Casimir inequalities for a spin-(½, ½, 1, ½, ½) Heisenberg strip with five sites, two squares and one pendant spin per cell

Each cell n ∈ ℤ has spins aₙ, bₙ, cₙ, dₙ and fₙ of lengths ½, ½, 1, ½ and ½ (ħ = 1), and

H = Σₙ [aₙ·bₙ + bₙ·fₙ + 2 (aₙ·cₙ + cₙ·fₙ + cₙ·aₙ₊₁ + fₙ·cₙ₊₁) + bₙ·dₙ].

Bound the ground-state energy per cell, e, in exact rationals by adding angular momenta.

Bounds and percentage ranges are rounded outwards (lower ends down, upper ends up). The gap and percentages come from the printed bounds.

Averaged over n, let x = ⟨aₙ·bₙ + bₙ·fₙ⟩/2, y = ⟨aₙ·cₙ + cₙ·fₙ⟩/2, z = ⟨bₙ·dₙ⟩ and u = ⟨cₙ·aₙ₊₁ + fₙ·cₙ₊₁⟩/2, so that e = 2x + 4y + z + 4u. A block here is two groups of spins, with one coupling inside each and one between them. The pairs in a group of total length A add up to [A(A + 1) − Σs(s + 1)]/2, and groups of lengths A ≥ B have a scalar product in [−B(A + 1), AB]. A block's lowest level, averaged over its images under the lattice's symmetries, is a linear inequality on the means, and a linear program combines these.

Single bonds give x ≥ −3/4, y ≥ −1, z ≥ −3/4 and u ≥ −1, so e ≥ −3/2 − 4 − 3/4 − 4 = −41/4 = −10.25.

Blocks of three spins:
- b₁·(a₁ + f₁) ≥ −½×(1 + 1), so x ≥ −1/2 (the last optimum had −3/4).
- b₁·(a₁ + d₁) ≥ −½×(1 + 1), so x + z ≥ −1 (was −3/2).
- f₁·(c₁ + c₂) ≥ −½×(2 + 1), so y + u ≥ −3/2 (was −2).
Then e = x + (x + z) + 4(y + u) ≥ −1/2 − 1 − 6 = −15/2 = −7.5. An optimal point is x = −1/2, y = −3/4, z = −1/2, u = −3/4.

Blocks of four spins:
- a₂·(c₁ + b₂ + c₂) ≥ −½×(5/2 + 1), so x + y + u ≥ −7/4 (was −2).
Then e = (x + y + u) + (x + z) + 3(y + u) ≥ −7/4 − 1 − 9/2 = −29/4 = −7.25. An optimal point is x = −1/4, y = −1/2, z = −3/4, u = −1. Such blocks of five or six gain nothing in x, y, z and u alone.

All two-group blocks of up to six among seven consecutive spins (ordered a₁, b₁, c₁, d₁, f₁, a₂, …), with 21 unknowns, stay at −29/4.

From above, take products of blocks in which two groups at full length are coupled to their least total spin. The projection theorem gives the moments, and a bond between blocks has their product. Periods of 1 and 2 cells were searched.
- Single spins, repeated every cell: point a₁, d₁, f₁ up and b₁, c₁ down. Then x = −1/4, y = −1/2, z = −1/4 and u = −1/2, so e ≤ −19/4 = −4.75.
- Pairs: nothing lower was found.
- Up to five spins, repeated every two cells: couple b₁ with d₁ to a singlet, so that ⟨b₁·d₁⟩ = −3/4; likewise b₂ with d₂; couple c₁ + c₂ (spin 2) with f₁ + a₂ (spin 1) to total spin 1, pointing down, so that, for example, ⟨c₁·f₁⟩ = −3/4, ⟨cᶻ₁⟩ = −3/4 and ⟨fᶻ₁⟩ = 1/4; point a₁, f₂ up. Then x = 0, y = (−2×3/8 − 2×3/4)/4 = −9/16, z = −3/4 and u = (−2×3/4 − 2×3/8)/4 = −9/16, so e ≤ −21/4 = −5.25.

Numerically, weighted clusters of 11 spins certify e ≥ −6.726 (0.2 s for the best cluster tried), and a matrix-product state of bond dimension 32 certifies e ≤ −6.525 (0.7 s). The gap between the rational bounds −29/4 and −21/4 is 2.00, about 31% of |e| ≈ 6.525. By the numerical bounds, the rational lower bound's own error is 26 to 37% of that gap.

The matrix-product state has x = −0.175, y = −0.693, z = −0.676 and u = −0.682 (uncertified). Its excess over −29/4, which includes its own error, is the sum of each inequality's slack times its multiplier:

inequality | slack | multiplier | product
x + y + u ≥ −7/4 | 0.200 | 1 | 0.200
x + z ≥ −1 | 0.149 | 1 | 0.149
y + u ≥ −3/2 | 0.125 | 3 | 0.375

These products, from the rounded means, add up to 0.724.